Blume–Capel model on the breathing pyrochlore lattice, with J₁, J₂, h and D

The infinite breathing pyrochlore lattice has sites (0,0,0), (2,2,0), (2,0,2), (0,2,2), repeated with periods (5,5,0), (5,0,5) and (0,5,5), with metric R² = x² + y² + z². Each site has a spin S = 0 or ±1, and H = Σ J SᵢSⱼ + Σ D Sᵢ² − Σ h Sᵢ, counting each pair once, with couplings labelled by symmetry class.

class | R² | example | pairs per site
1 | 8 | (0,0,0) to (2,2,0) | 3/2
2 | 18 | (−3,−3,0) to (0,0,0) | 3/2

Bound the ground-state energy per site, E₀, for (J₁, J₂, h, D) = (2, −1, 4, 2), (6, −1, 16, 4), (−3, 1, 2, 2) and (8, −1, 8, 3).

With spatial averages M = ⟨S⟩, Q = ⟨S²⟩ and C = ⟨SᵢSⱼ⟩, the energy per site is E = (3/2)J₁C₁ + (3/2)J₂C₂ − hM + DQ. An inequality that holds in every state of a small cluster can be averaged over all the cluster's symmetry images. That makes it a linear constraint on these moments in any configuration, periodic or not. Below, a, b, c, … are the values on a cluster's sites, in order, and brackets give the classes of their pairs. Each step adds a constraint that the last optimum violates, and minimizes E again. The steps were picked from a wider search, with the final certificate known.

For (2, −1, 4, 2), E = −4M + 2Q + 3C₁ − (3/2)C₂. Term by term, E ≥ −17/2 at the moments (M, Q, C₁, C₂) = (1, 0, −1, 1).
On the site a (0,0,0), the integer N = a has ⟨N⟩ = M and ⟨N²⟩ = Q, so N(N−1) ≥ 0 gives L₁ = −M + Q ≥ 0. It was −1 at the last optimum; now linear programming gives E ≥ −13/2 at (1, 1, −1, 1).
On (0,0,0), (2,2,0) [in class 1], (a+b)(a+b−1) ≥ 0 gives L₂ = −M + Q + C₁ ≥ 0. It was −1; now E ≥ −7/2 at (1, 1, 0, 1).
On the sites of L₂, (a+b−1)(a+b−2) ≥ 0 gives L₃ = 1 − 3M + Q + C₁ ≥ 0. It was −1; now E ≥ −3 at (1/2, 1, −1/2, 1).
On the sites of L₂, −a − b + ab ≥ −1 in all 3² states, so L₄ = 1 − 2M + C₁ ≥ 0. It was −1/2; now E ≥ −5/2 at (1/2, 1/2, 0, 1).
On (−3,−3,0), (0,0,0) [in class 2], (b−a)(b−a−1) ≥ 0 gives L₅ = Q − C₂ ≥ 0. It was −1/2, but (0, 1, −1, 1) still reaches −5/2.
On the equilateral triangle a (0,0,0), b (2,2,0), c (2,0,2) [all pairs in class 1], (a+b+c)(a+b+c−1) ≥ 0 gives L₆ = −M + Q + 2C₁ ≥ 0. It was −1; now E ≥ −11/6 at (1/3, 1, −1/3, 1).
On the regular tetrahedron a (0,0,0), b (2,2,0), c (2,0,2), d (0,2,2) [all pairs in class 1], N = a+b+c+d has ⟨N⟩ = 4M and ⟨N²⟩ = 4Q + 12C₁, so (N−1)(N−2) ≥ 0 gives L₇ = 1 − 6M + 2Q + 6C₁ ≥ 0. It was −1; now E ≥ −3/2 at (1/2, 1, 0, 1).
The certificate is E + 3/2 = L₄ + (4/3)L₅ + (1/3)L₇ + (1/6)(1 − C₂), in which no term is negative. From above, a search of periodic cells suggests S = −1 at (0,−3,−3), (−3,0,−3), (−3,−3,0), (0,0,0); otherwise S = +1, with periods (10,0,0), (0,10,0), (0,0,10) (16-site cell). Per cell SᵢSⱼ sums to 0 over 24 and 24 over 24 pairs, which matches the optimum, so E₀ = −3/2.
Relative to the ordering energy (a uniformly random configuration’s energy minus this one’s), 4/3 + 3/2 = 17/6, the gap went 247%, 176%, 71%, 53%, 35%, 35%, 12%, 0, and dropping one constraint reopens it to 8.8% (L₄), 18% (L₅) or 12% (L₇). For general couplings the multipliers are (2h − 3J₁)/2 on L₄, (h + 3D − 3J₁)/3 on L₅, (3J₁ − h)/6 on L₇ and (6J₁ − 9J₂ − 2h − 6D)/6 on (1 − C₂). Varying h alone, the proof holds for 3 ≤ h ≤ 9/2.

For (6, −1, 16, 4), E = −16M + 4Q + 9C₁ − (3/2)C₂. With L₁ to L₇, E ≥ −99/16 at (5/8, 5/8, 1/4, 5/8).
On the sites of L₆, (a+b+c−1)(a+b+c−2) ≥ 0 gives L₈ = 2 − 9M + 3Q + 6C₁ ≥ 0. It was −1/4; now E ≥ −6 at (2/3, 2/3, 1/3, 2/3).
On the sites of L₇, N = a+b+c+d has ⟨N⟩ = 4M and ⟨N²⟩ = 4Q + 12C₁, so (N−2)(N−3) ≥ 0 gives L₉ = 3 − 10M + 2Q + 6C₁ ≥ 0. It was −1/3; now E ≥ −45/8 at (3/4, 3/4, 1/2, 3/4).
The certificate is E + 45/8 = (1/4)L₁ + (9/4)L₄ + (3/2)L₅ + (9/8)L₉. Take S = 0 at (0,−3,−3), (−3,0,−3), (−3,−3,0), (0,0,0); otherwise S = +1, with periods (10,0,0), (0,10,0), (0,0,10) (16-site cell). Per cell SᵢSⱼ sums to 12 over 24 and 18 over 24 pairs, which matches the optimum, so E₀ = −45/8.
Relative to the ordering energy, 8/3 + 45/8 = 199/24, the gap went 6.8%, 4.5%, 0, and dropping one constraint reopens it to 3.0% (L₄), 4.5% (L₅) or 4.5% (L₉). Dropping just L₁ costs nothing. The simpler choice of S = 0 where x + y ≡ 0 mod 5; otherwise S = +1 (4-site cell) has moments (3/4, 3/4, 1/2, 1/2), so the certificate's nonzero term is L₅ = 1/4, and it lies (3/2)·(1/4) = 3/8 above the lower bound.

For (−3, 1, 2, 2), E = −2M + 2Q − (9/2)C₁ + (3/2)C₂. With L₁ to L₉, E ≥ −6 at (1, 1, 1, −1).
On the sites of L₅, (a+b)(a+b−1) ≥ 0 gives L₁₀ = −M + Q + C₂ ≥ 0. It was −1; now E ≥ −9/2 at (1, 1, 1, 0).
On the sites of L₅, (a+b−1)(a+b−2) ≥ 0 gives L₁₁ = 1 − 3M + Q + C₂ ≥ 0. It was −1, but (1/2, 1/2, 1, 0) still reaches −9/2.
On the sites of L₂, (a−b)(a−b−1) ≥ 0 gives L₁₂ = Q − C₁ ≥ 0. It was −1/2; now E ≥ −17/4 at (1/2, 1, 1, −1/2).
On the sites of L₅, −a − b + ab ≥ −1 in all 3² states, so L₁₃ = 1 − 2M + C₂ ≥ 0. It was −1/2; now E ≥ −4 at (0, 1, 1, −1).
On (−3,0,−3), (−3,−3,0), (0,0,0) [all pairs in class 2], (a+b+c)(a+b+c−1) ≥ 0 gives L₁₄ = −M + Q + 2C₂ ≥ 0. It was −1; now E ≥ −11/3 at (1/3, 1, 1, −1/3).
On the regular tetrahedron a (0,−3,−3), b (−3,0,−3), c (−3,−3,0), d (0,0,0) [all pairs in class 2], N = a+b+c+d has ⟨N⟩ = 4M and ⟨N²⟩ = 4Q + 12C₂, so (N−1)(N−2) ≥ 0 gives L₁₅ = 1 − 6M + 2Q + 6C₂ ≥ 0. It was −1; now E ≥ −7/2 at (1/2, 1, 1, 0).
The certificate is E + 7/2 = (5/3)L₁₂ + (1/2)L₁₃ + (1/6)L₁₅ + (17/6)(1 − C₁). Take S = −1 at (0,0,0), (2,2,0), (2,0,2), (0,2,2); otherwise S = +1, with periods (10,0,0), (0,10,0), (0,0,10) (16-site cell). Per cell SᵢSⱼ sums to 24 over 24 and 0 over 24 pairs, which matches the optimum, so E₀ = −7/2.
Relative to the ordering energy, 4/3 + 7/2 = 29/6, the gap went 52%, 21%, 21%, 16%, 10%, 3.4%, 0, and dropping one constraint reopens it to 21% (L₁₂), 2.6% (L₁₃) or 3.4% (L₁₅). As C₂ = −(2/3)L₁₂ − L₁₃ + (1/3)L₁₅ + (2/3)(1 − C₁), any configuration within ε of E₀ has −2ε ≤ C₂ ≤ 2ε.

For (8, −1, 8, 3), E = −8M + 3Q + 12C₁ − (3/2)C₂. With L₁ to L₁₅, E ≥ −9/2 at (0, 1, −1/2, 1).
On the sites of L₇, N = a+b+c+d has ⟨N⟩ = 4M and ⟨N²⟩ = 4Q + 12C₁, so N(N−1) ≥ 0 gives L₁₆ = −M + Q + 3C₁ ≥ 0. It was −1/2; now E ≥ −7/2 at (1/4, 1, −1/4, 1).
On the regular tetrahedron a (0,0,0), b (2,2,0), c (2,0,2), d (0,2,2), add these lines, whose means follow the arrows:
  −(a + b + c + d) → −4M
  ab + ac + ad + bc + bd + cd → 6C₁
Over 3⁴ states the least sum is −2, so L₁₇ = 1 − 2M + 3C₁ ≥ 0. It was −1/4; now E ≥ −23/8 at (1/4, 3/4, −1/6, 3/4).
The certificate is E + 23/8 = (3/2)L₅ + (3/8)L₇ + (3/4)L₁₆ + (5/2)L₁₇. Take S = −1 at (0,−3,−3), (−3,0,−3), (−3,−3,0), (0,0,0); S = 0 at (5,−3,2), (2,0,2), (2,−3,5), (5,0,5); otherwise S = +1, with periods (10,0,0), (0,10,0), (0,0,10) (16-site cell). Per cell SᵢSⱼ sums to −4 over 24 and 18 over 24 pairs, which matches the optimum, so E₀ = −23/8.
Relative to the ordering energy, 2 + 23/8 = 39/8, the gap went 33%, 13%, 0, and dropping one constraint reopens it to 7.7% (L₅), 3.8% (L₇), 3.8% (L₁₆) or 13% (L₁₇). For general couplings the multipliers are −3J₂/2 on L₅, (3J₂ + 2h + 2D − 2J₁)/8 on L₇, (2J₁ + 3J₂ − 2h + 2D)/4 on L₁₆ and (J₁ − 3J₂ − 2D)/2 on L₁₇. Varying h alone, the proof holds for 13/2 ≤ h ≤ 19/2. Below 13/2 the structure is beaten by S = −1 where y ≡ 0, 7 mod 10; otherwise S = +1 (8-site cell), with moments (0, 1, −1/3, 1). Above 19/2 it is beaten by S = −1 at (0,−3,−3), (−3,0,−3), (−3,−3,0), (0,0,0); otherwise S = +1, with periods (10,0,0), (0,10,0), (0,0,10) (16-site cell), with moments (1/2, 1, 0, 1).

The searches whose results were kept took 0.2 s.